Eight strictly correlated electrons in a power-law dot with a super-Gaussian core

In the continuous plane, eight electrons have a density ρ that is the sum of a part ∝ exp(−r³), holding 1, and a part ∝ (1 + r²/36)⁻⁴, holding 7. Pairs at distance d repel with w = 1/√(d² + 0.25). V is the least mean repulsion of any plan, a joint distribution of the 8 positions with density ρ.

Bounds on V are rounded outwards (lower ones down, upper ones up), and percentages come from the printed numbers unless stated otherwise.

A first bound uses only ∫r²ρ ≈ 1·0.659 + 7·18 ≈ 127. As Σ_{i<j} d² = 8Σ|r_i|² − |Σr_i|², the mean d² of the 28 pairs is at most (2/7)·127 ≈ 36.3, and since w is falling and convex in d², V is at least 28 times w at that d²: V ≥ 4.63.

Upper bounds. The mean number N(r) within r is 1, 2, … at r = 0.829, 1.40, 2.07, 2.72, 3.43, 4.32, 5.73. Cut ρ into 1600 thin annuli of equal weight, deal them into 200 equally likely configurations, optimize each one's angles and rotate it at random. Placing electrons at N(r) = t, 1 + t, 2 + t, … for 0 < t < 1 gives V ≤ 7.0350, the zigzag t, 2 − t, 2 + t, 4 − t, 4 + t, … gives 6.9829, and annealing the deal gives 6.9755 (4 s).

Lower bounds. Suppose w ≥ g = u(r) + u(r′) + Σ_{l≤L} K_l(r, r′) cos lθ at all radii and mutual angles θ, where each kernel K_l is positive semidefinite. Summed over all pairs and self-pairs, its term is a sum of squared multipole moments, which average at least those of ρ (zero for l > 0). So V ≥ 7∫ρu + ½∬ρρK₀ − ½Σ∫ρK_l(r, r). A semidefinite program finds g in 18 radial splines, and interval arithmetic checks it everywhere, lowering it slightly where needed. Gaps to the best plan are relative to its repulsion:
L | unknowns | V ≥ | gap | time | g at r = r′ = 2.7
0 | 171 | 5.6369 | 19% | 5 s | 0.184
1 | 342 | 6.7125 | 3.8% | 9 s | 0.255 + 0.089 cos θ
2 | 513 | 6.9296 | 0.66% | 10 s | 0.292 + 0.141 cos θ + 0.033 cos 2θ
3 | 684 | 6.9654 | 0.14% | 12 s | 0.309 + 0.166 cos θ + 0.050 cos 2θ + 0.011 cos 3θ
4 | 855 | 6.9655 | 0.14% | 14 s | 0.309 + 0.166 cos θ + 0.050 cos 2θ + 0.011 cos 3θ
Terms of g under 0.0005 in size are left out.

So 6.9655 ≤ V ≤ 6.9755. What follows is uncertified. In the best plan, multipole fluctuations account for 25% of the unrounded gap (l = 1), 6% (l = 2) and 2% (l = 3). The rest is any other l, w − g on the plan's pairs, and discretization.

The bound's derivative approximates the Kantorovich potential v = δV/δρ; a trap −v would balance the repulsion. The last three columns are averages over the best plan, for an electron at r and for the count within r:
r | N(r) | ρ | v − v(9) | outward force | distance to nearest neighbour | count's variance
0.35 | 0.20 | 0.52 | 2.27 | 0.24 | 1.6 | 0.16
0.62 | 0.61 | 0.46 | 2.19 | 0.36 | 1.5 | 0.24
1 | 1.33 | 0.30 | 2.02 | 0.48 | 1.7 | 0.22
1.5 | 2.15 | 0.16 | 1.77 | 0.50 | 1.7 | 0.31
2 | 2.90 | 0.12 | 1.52 | 0.48 | 2.0 | 0.09
2.5 | 3.67 | 0.098 | 1.30 | 0.43 | 2.3 | 0.40
3 | 4.42 | 0.076 | 1.10 | 0.38 | 2.6 | 0.33
3.5 | 5.09 | 0.058 | 0.929 | 0.32 | 2.9 | 0.09
4.2 | 5.88 | 0.038 | 0.724 | 0.26 | 3.4 | 0.29
5.1 | 6.63 | 0.021 | 0.513 | 0.21 | 4.1 | 0.23
6.8 | 7.41 | 0.0068 | 0.230 | 0.13 | 5.4 | 0.24
9 | 7.80 | 0.0017 | 0 | 0.081 | 7.1 | 0.16

How closely the rounded series for g follow w at r = r′ = 2.7:
θ | w | L = 1 | L = 2 | L = 4
15° | 1.157 | 0.341 | 0.457 | 0.520
30° | 0.674 | 0.332 | 0.431 | 0.478
45° | 0.470 | 0.318 | 0.392 | 0.419
60° | 0.364 | 0.300 | 0.346 | 0.356
75° | 0.301 | 0.278 | 0.300 | 0.301
90° | 0.260 | 0.255 | 0.259 | 0.259
105° | 0.232 | 0.232 | 0.227 | 0.231
120° | 0.213 | 0.211 | 0.205 | 0.212
150° | 0.191 | 0.178 | 0.186 | 0.190
180° | 0.184 | 0.166 | 0.184 | 0.182

Each program's dual is a relaxed pair distribution. In any plan 8 + 2⟨Σ_{i<j} cos lθ⟩ is a mean square, but these distributions need to keep it nonnegative only for l ≤ L:
l | L = 1 | L = 2 | L = 4 | plan
1 | 0.2 | 0.2 | 0.3 | 0.2
2 | −39 | 1.9 | 1.1 | 0.9
3 | 25 | −26 | 5 | 2.4
4 | 43 | 32 | 8 | 3
5 | −14 | 1.8 | 23 | 21
6 | −12 | 22 | 5 | 3

Some of the plan's configurations, as radii and angles from the outermost, with their repulsion before rounding:
6.4 at 0°, 5.7 at 179°, 4.4 at 268°, 2.5 at 51°, 2.3 at 127°, 1.7 at 323°, 1.5 at 218°, 0.25 at 77°: repulsion 6.98
7.3 at 0°, 5.0 at 168°, 4.0 at 87°, 2.9 at 303°, 2.4 at 226°, 1.7 at 27°, 1.2 at 134°, 0.43 at 285°: repulsion 6.98
7.2 at 0°, 4.8 at 158°, 3.7 at 81°, 3.1 at 298°, 2.6 at 220°, 1.6 at 20°, 1.1 at 130°, 0.56 at 274°: repulsion 7.03
8.6 at 0°, 4.5 at 151°, 3.6 at 288°, 3.3 at 76°, 2.4 at 213°, 1.8 at 8°, 0.90 at 122°, 0.67 at 280°: repulsion 6.95
5.5 at 0°, 5.3 at 146°, 3.4 at 290°, 3.3 at 74°, 3.0 at 210°, 1.3 at 11°, 1.1 at 131°, 0.78 at 259°: repulsion 7.14